A sum of squares for a cluster–Ising model on a ring of eight sites

Each site has a spin ½ with Pauli matrices X, Y, Z, and a string is a product of these. Enclose the lowest eigenvalue E₀ of
  (a) H = −X₁Z₂Z₈ − Z₁X₂Z₃ − Z₂X₃Z₄ − Z₃X₄Z₅ − Z₄X₅Z₆ − Z₅X₆Z₇ − Z₆X₇Z₈ − Z₁Z₇X₈ − 3X₁X₂ − 3X₁X₈ − 3X₂X₃ − 3X₃X₄ − 3X₄X₅ − 3X₅X₆ − 3X₆X₇ − 3X₇X₈
  (b) H = −2X₁Z₂Z₈ − 2Z₁X₂Z₃ − 2Z₂X₃Z₄ − 2Z₃X₄Z₅ − 2Z₄X₅Z₆ − 2Z₅X₆Z₇ − 2Z₆X₇Z₈ − 2Z₁Z₇X₈ + X₁X₂ + X₁X₈ + X₂X₃ + X₃X₄ + X₄X₅ + X₅X₆ + X₆X₇ + X₇X₈
  (c) H = −4X₁Z₂Z₈ − 4Z₁X₂Z₃ − 4Z₂X₃Z₄ − 4Z₃X₄Z₅ − 4Z₄X₅Z₆ − 4Z₅X₆Z₇ − 4Z₆X₇Z₈ − 4Z₁Z₇X₈ + 2X₁X₂ + 3X₁X₈ + 3X₂X₃ + 2X₃X₄ + 3X₄X₅ + 2X₅X₆ + 3X₆X₇ + 2X₇X₈

(a) Giving each term its own lowest eigenvalue, E₀ ≥ −32. The aim is to write the energy as a constant plus squares A†A, whose means cannot be negative. H is unchanged by the site permutations (1 2 3 4 5 6 7 8) and (1 3)(4 8)(5 7). Average the ground state over the group that these generate, and write ≃ between operators that then have equal means. Then H ≃ −8Z₁X₂Z₃ − 24X₁X₂. In A†A, two strings with real coefficients leave a cross term only if they commute, and a relative factor i reverses that. Take
  A₁ = Z₁X₂Z₃ − Z₃X₄Z₅ − iZ₁Y₃ + iZ₃Y₅
    A₁†A₁ = 4 − 2Z₁X₂X₄Z₅ − 2X₂X₃ + 2Z₁X₃X₄Z₅ − 2X₄X₅ ≃ 4 − 2Z₁X₂X₄Z₅ − 4X₁X₂ + 2Z₁X₂X₃Z₅
  A₂ = 12 − 2Z₁X₂Z₃ − 2Z₃X₄Z₅ − 5X₂X₃ − 6X₃X₄ + 2iY₁Z₇ − 2iZ₁Y₇
    A₂†A₂ = 221 − 48Z₁X₂Z₃ − 48Z₃X₄Z₅ − 120X₂X₃ − 144X₃X₄ + 8Z₁X₂X₄Z₅ − 8X₁X₂Z₃Z₇ + 60X₂X₄ − 8X₁X₇ ≃ 221 − 96Z₁X₂Z₃ − 264X₁X₂ + 8Z₁X₂X₄Z₅ − 8Z₁X₂X₃Z₅ + 52X₁X₃
Let W = 4A₁†A₁ + A₂†A₂, and compare it with the energy term by term:
operator | coefficient in W | in 12H
Z₁X₂Z₃ | −96 | −96
X₁X₂ | 4·(−4) − 264 = −280 | −288
Z₁X₂X₄Z₅ | 4·(−2) + 8 = 0 | 0
Z₁X₂X₃Z₅ | 4·2 − 8 = 0 | 0
X₁X₃ | 52 | 0
1 | 4·4 + 221 = 237 | 0
So 12H ≃ W − 237 − 8X₁X₂ − 52X₁X₃. As ⟨W⟩ ≥ 0 and no string's mean exceeds 1 in size, E₀ ≥ (−237 − 8 − 52)/12 = −99/4 = −24.75.

For an upper bound, take the uniform mixture with X₁X₂ = X₂X₃ = X₄X₅ = X₅X₆ = X₆X₇ = X₁X₈ = X₇X₈ = 1. Only products of the fixed strings have nonzero means, so ⟨X₁Z₂Z₈⟩ = ⟨Z₁X₂Z₃⟩ = ⟨Z₂X₃Z₄⟩ = ⟨Z₃X₄Z₅⟩ = ⟨Z₄X₅Z₆⟩ = ⟨Z₅X₆Z₇⟩ = ⟨Z₆X₇Z₈⟩ = ⟨Z₁Z₇X₈⟩ = 0, ⟨X₃X₄⟩ = 1. This gives ⟨H⟩ = −3 − 3 − 3 − 3 − 3 − 3 − 3 − 3 = −24.

Hence −24.75 ≤ E₀ ≤ −24, a gap of 3.1% of the trial energy's depth below the spectrum's mean (at 0). Numerically (uncertified) E₀ ≈ −24.3490, so the lower bound has 53% of the slack. Of the unrounded lower bound's slack in the ground state, in shares rounded to add up, the squares in turn hold 4%, 84%, and the leftover terms 12%.

(b) Term by term, E₀ ≥ −24. Average as before. Then H ≃ −16Z₁X₂Z₃ + 8X₁X₂. Take
  A₁ = 8 − 8Z₁Z₇X₈ + 2X₆X₇ + 2X₇X₈ − iY₁Z₇ + iY₅Z₇
    A₁†A₁ = 138 − 128Z₁Z₇X₈ + 32X₆X₇ + 32X₇X₈ + 16X₁X₈ + 8X₆X₈ − 4Y₁X₆Y₇ + 4Y₅X₆Y₇ − 4Y₁Y₇X₈ + 4Y₅Y₇X₈ − 2Y₁Y₅ ≃ 138 − 128Z₁X₂Z₃ + 80X₁X₂ + 8X₁X₃ − 2Y₁Y₅
  A₂ = 4X₃ − X₅ + 4iZ₁X₂Y₃
    A₂†A₂ = 33 − 8X₃X₅ − 32Z₁X₂Z₃ ≃ 33 − 8X₁X₃ − 32Z₁X₂Z₃
Let W = A₁†A₁ + A₂†A₂:
operator | in W | in 10H
Z₁X₂Z₃ | −128 − 32 = −160 | −160
X₁X₂ | 80 | 80
X₁X₃ | 8 − 8 = 0 | 0
Y₁Y₅ | −2 | 0
1 | 138 + 33 = 171 | 0
So 10H ≃ W − 171 + 2Y₁Y₅. Thus E₀ ≥ (−171 − 2)/10 = −173/10 = −17.3.

For an upper bound, take the state with Z₁X₂Z₃ = Z₂X₃Z₄ = Z₃X₄Z₅ = Z₄X₅Z₆ = Z₅X₆Z₇ = Z₁Z₇X₈ = X₁Z₂Z₈ = Z₆X₇Z₈ = 1. Then ⟨X₁X₂⟩ = ⟨X₁X₈⟩ = ⟨X₂X₃⟩ = ⟨X₃X₄⟩ = ⟨X₄X₅⟩ = ⟨X₅X₆⟩ = ⟨X₆X₇⟩ = ⟨X₇X₈⟩ = 0. This gives ⟨H⟩ = −2 − 2 − 2 − 2 − 2 − 2 − 2 − 2 = −16.

Hence −17.3 ≤ E₀ ≤ −16, a gap of 8.1% of the trial energy's depth below the spectrum's mean (at 0). Numerically E₀ ≈ −16.5576, so the lower bound has 57% of the slack. The squares hold 52%, 21%, and the leftover terms 27%.

(c) Term by term, E₀ ≥ −52. H is unchanged by the site permutations (1 3 5 7)(2 4 6 8) and (1 2)(3 8)(4 7)(5 6). Average the ground state over the group that these generate, and write ≃ between operators that then have equal means. Then H ≃ −32Z₁X₂Z₃ + 8X₁X₂ + 12X₁X₈. Take
  A₁ = 8 − 9Z₁X₂Z₃ + 3X₃X₄ − 2iZ₁Y₃ − 2iY₁Z₇
    A₁†A₁ = 162 − 144Z₁X₂Z₃ + 48X₃X₄ + 36X₂X₃ + 36X₁X₂Z₃Z₇ + 12Z₁Z₃X₄ ≃ 162 − 144Z₁X₂Z₃ + 48X₁X₂ + 36X₁X₈ + 36X₁X₂Z₃Z₇ + 12X₁Z₂Z₄
  A₂ = 4 − 3Z₁Z₇X₈ + 3X₆X₇ + X₇X₈ + 2iZ₅Y₇
    A₂†A₂ = 39 − 24Z₁Z₇X₈ + 24X₆X₇ + 8X₇X₈ − 12Z₁Z₅X₇X₈ + 6X₆X₈ − 12Z₅X₆Z₇ − 4Z₅Z₇X₈ ≃ 39 − 36Z₁X₂Z₃ + 24X₁X₈ + 8X₁X₂ − 12X₁X₂Z₃Z₇ + 6X₁X₃ − 4X₁Z₂Z₄
  A₃ = 2X₅ − X₇ + 2iZ₃X₄Y₅
    A₃†A₃ = 9 − 4X₅X₇ − 8Z₃X₄Z₅ ≃ 9 − 4X₁X₃ − 8Z₁X₂Z₃
Let W = 2A₁†A₁ + 6A₂†A₂ + 9A₃†A₃:
operator | in W | in 18H
Z₁X₂Z₃ | 2·(−144) + 6·(−36) + 9·(−8) = −576 | −576
X₁X₂ | 2·48 + 6·8 = 144 | 144
X₁X₈ | 2·36 + 6·24 = 216 | 216
X₁X₂Z₃Z₇ | 2·36 + 6·(−12) = 0 | 0
X₁Z₂Z₄ | 2·12 + 6·(−4) = 0 | 0
X₁X₃ | 6·6 + 9·(−4) = 0 | 0
1 | 2·162 + 6·39 + 9·9 = 639 | 0
So 18H ≃ W − 639. As ⟨W⟩ ≥ 0, E₀ ≥ −71/2 = −35.5.

For an upper bound, take the state with Z₁X₂Z₃ = Z₂X₃Z₄ = Z₃X₄Z₅ = Z₄X₅Z₆ = Z₅X₆Z₇ = Z₁Z₇X₈ = X₁Z₂Z₈ = Z₆X₇Z₈ = 1. Then ⟨X₁X₂⟩ = ⟨X₁X₈⟩ = ⟨X₂X₃⟩ = ⟨X₃X₄⟩ = ⟨X₄X₅⟩ = ⟨X₅X₆⟩ = ⟨X₆X₇⟩ = ⟨X₇X₈⟩ = 0. This gives ⟨H⟩ = −4 − 4 − 4 − 4 − 4 − 4 − 4 − 4 = −32.

Hence −35.5 ≤ E₀ ≤ −32, a gap of 11% of the trial energy's depth below the spectrum's mean (at 0). Numerically E₀ ≈ −33.9264, so the upper bound has 55% of the slack. The squares hold 44%, 25%, 31%.